When do the charges 1 and −1 bind the state (0,0,2)?

An electron in ℝ³ has H = −½Δ − 1/r_A + 1/r_B in atomic units, with A and B fixed R apart. In ξ = (r_A+r_B)/R and η = (r_B−r_A)/R, that state has axial angular momentum m = 2, no node in ξ and no node in η. We enclose the critical distance R* beyond which its energy E is negative.

Bounds are rounded outwards (lower ones down, upper ones up). Gaps and percentages come from the printed bounds, and the last table's shares are rounded down.

Far apart it is A's n = 3 parabolic state with n₁ = 0 and n₂ = 0, and E ≈ −1/18 + 1/R, whose first two terms cancel at R = 18. By scaling, a level once bound stays so as R grows. At zero energy, 2r_Ar_B·H splits into X = −∂(ξ²−1)∂ + 4/(ξ²−1) and Y = −∂(1−η²)∂ + 4/(1−η²) − 2Rη. X is the hyperbolic plane's Laplacian, with the spectrum [¼, ∞). So there are infinitely many levels with no η node if Y's lowest eigenvalue β is under −¼, and none otherwise.
On series Σ (2l+1)uₗPₗ⁽²⁾(η) of associated Legendre functions, Y has the form Σ C(l+2,4)[(2l+1)(l²+l−2R)uₗ² + 2R(l+3)(uₗ−uₗ₊₁)²], C being a binomial. Dropping squares lowers every eigenvalue, setting coefficients to zero raises it, and the negative pivots of Gaussian elimination count a form's negative eigenvalues. Forms are shown rounded, but their pivots come from the exact ones.

Take R = 9.2, and drop the squares that reach l ≥ 6. Y + 0.25 leaves a tail ≥ 23.8 and this matrix:
l | diagonal | to l+1 | pivot
2 | 31.25 | −92 | 31.3
3 | 428.8 | −552 | 158
4 | 2734 | −1932 | 804
5 | 6494 | – | 1852
With no negative pivot, β ≥ −0.25, so R* ≥ 9.2.

Take R = 9.7, and zero the coefficients with l ≥ 6. Y + 0.25 leaves this matrix:
l | diagonal | to l+1 | pivot
2 | 31.25 | −97 | 31.3
3 | 428.8 | −582 | 128
4 | 2734 | −2037 | 80.5
5 | 11646 | – | −39923
With one negative pivot, β < −0.25, so R* < 9.7.

With R tuned, longer cuts close in on R*:
Legendre terms | R* ≥ | R* < | gap/R* | time
2 | 5.5 | 11.6 | 64% | 1 ms
3 | 8.03 | 9.75 | 18% | 1 ms
4 | 9.36 | 9.55 | 2.0% | 1 ms
5 | 9.5224 | 9.5297 | 0.077% | 1 ms
6 | 9.52886 | 9.52905 | 0.0020% | 1 ms
7 | 9.5290248 | 9.5290276 | 2.9×10⁻⁵% | 2 ms
The estimate 18 was 89% too large. Only the dipole moment matters, so for any pair ±q its critical value is between 24.22 and 24.23 debye, at 2.541746 debye to the atomic unit.

Past 9.53, separation at E < 0 encloses the energy:
R | E | share of −1/18, at least | large-R series
12 | [−0.000787, −0.000786] | 1.4% | 0.0278
15 | [−0.00456, −0.00455] | 8.1% | 0.0111
19 | [−0.0109, −0.0108] | 19% | −0.00292
29 | [−0.0233, −0.0232] | 41% | −0.0211
48 | [−0.0352, −0.0351] | 63% | −0.0347